A lower bound from overlapping impurity models for a sawtooth ring of 8 triangles in the Hubbard model

The 16 sites have one orbital each, and the 24 bonds are 1–2–…–8, 1–8, 1–9, 1–10, 2–9, 2–11, 3–11, 3–12, 4–12, 4–13, 5–13, 5–14, 6–14, 6–15, 7–15, 7–16, 8–10 and 8–16. The Hamiltonian is H = −t Σ hᵢⱼ + U Σ nᵢ↑nᵢ↓, where hᵢⱼ = Σσ (c†ᵢσ cⱼσ + h.c.) hops along a bond. Here t = 1 and U = 2, so energies are in units of t.

We bound E₀, the lowest energy of this finite lattice model with eight electrons, by writing H as small impurity models plus free electrons.

Bounds are rounded outwards (lower ones down, upper ones up). Gaps and their percentages come from the printed numbers.

The one-electron levels are −3.236, −2.686 (twice), −1.414 (twice), −0.335 (twice), 0, 1.236, 1.271 (twice), 1.414 (twice), 1.749 (twice) and 2, so eight free electrons leave an open shell, with two in the two orbitals at −1.414. The best determinant found, with Sᶻ = 1, gives −18.033 and a matrix-product state of bond dimension 320 gives E₀ ≤ −18.344. The difference, 0.311, serves as the correlation energy.

Let P be the spin-summed density matrix of free electrons at a temperature τ. For τ = 2, the best of seven tried for single sites, the chemical potential is −2.54 and the occupations, each rounded from its full value, are 1.17, 1.04 (×2), 0.73 (×2), 0.50 (×2), 0.44, 0.26 (×3), 0.24 (×2), 0.21 (×2) and 0.19. In P, site i is tied to just one other orbital, its bath fᵢ ∝ Σ Pᵢⱼcⱼ over j ≠ i. Since 2n↑n↓ = (n − 1)² + (n − 1), we take from H, for each site, the two-orbital piece (nᵢ − 1)² − vΣσ(c†ᵢσfᵢσ + h.c.) + a(nᵢ − 1) + b(Σσ f†ᵢσfᵢσ − 1), with fᵢ normalized. What remains has no interaction, and the lowest energies of all the parts add up to a lower bound, although the fᵢ overlap. A piece's lowest energy is taken over all electron numbers. Below, fᵢ is row i of 100P, rounded and without its smallest entries, for the first of the equivalent sites; v, a and b are tuned; and the slack is the piece's mean in the symmetry-averaged trial state less its bound.

sites | fᵢ ∝ | v | a | b | energy ≥ | slack
1, 2, 3, 4, 5, 6, 7, 8 | 19c₂ + 19c₈ + 19c₉ + 19c₁₀ + 2c₃ + 2c₇ + 2c₁₁ + 2c₁₆ | 0.53 | 1.29 | 0.33 | −0.8404 | 0.066
9, 10, 11, 12, 13, 14, 15, 16 | 19c₁ + 19c₂ + 2c₃ + 2c₈ + 2c₁₀ + 2c₁₁ | 0.24 | 1.29 | 0.11 | −0.4581 | 0.040

The 16 pieces add up to at least −10.388. H's one-body matrix less theirs has eigenvalues e = −3.7850, −3.2461 (twice), −2.3030 (twice), −1.6152 (twice), −1.3631, −0.6219, −0.6206 (twice), −0.6084 (twice), −0.5544 (twice) and −0.4945, and the remainder is Σ e(n − 1) over those orbitals, plus (U/2)(8 − 16) = −8. With 8 electrons Σ e(n − 1) is at least −1.001, so E₀ ≥ −8 − 1.001 − 10.388 = −19.389. The 16 pieces' slacks add up to 0.848, which is 81% of the 1.045 between this and the upper bound.

With P unrounded, τ sets how far the baths reach. A piece can also be a bond with its baths (orthogonalized to it and each other), any one-body terms and tuned shares of U. Each bound is found and verified in about 0.08 s for sites and 0.3 s for bonds, and gaps are shares of the correlation energy.

τ | neighbours' share of Σ Pᵢⱼ², i ≠ j | E₀ ≥ from 16 sites | gap | E₀ ≥ from 24 bonds | gap
0.1 | 87% | −19.380 | 333% | −19.154 | 260%
0.2 | 87% | −19.386 | 335% | −19.156 | 261%
0.3 | 88% | −19.402 | 340% | −19.157 | 261%
0.5 | 91% | −19.405 | 341% | −19.158 | 262%
0.7 | 94% | −19.392 | 337% | −19.157 | 261%
1 | 96% | −19.377 | 332% | −19.147 | 258%
2 | 99% | −19.334 | 318% | −19.114 | 248%

At τ = 2, the 40 connected triples with their baths (up to six orbitals, 18 s) give E₀ ≥ −18.603, a gap of 83%. Without baths, the bounds and gaps are −20.044 (547%) for sites, −20.022 (540%) for bonds, −19.481 (366%) for triples and −19.097 (242%) for connected sets of four. At best, −18.603 ≤ E₀ ≤ −18.344. At other U, the best of those temperatures give:

U | best determinant | E₀ ≤ | τ | E₀ ≥ from sites | gap | τ | E₀ ≥ from bonds | gap
0.5 | −19.5342 | −19.5538 | 2 | −19.8572 | 1548% | 2 | −19.7988 | 1250%
1 | −19.030 | −19.111 | 2 | −19.678 | 700% | 2 | −19.561 | 556%
4 | −16.127 | −17.198 | 2 | −18.683 | 139% | 2 | −18.386 | 111%
8 | −13.360 | −15.867 | 2 | −17.851 | 79% | 2 | −17.468 | 64%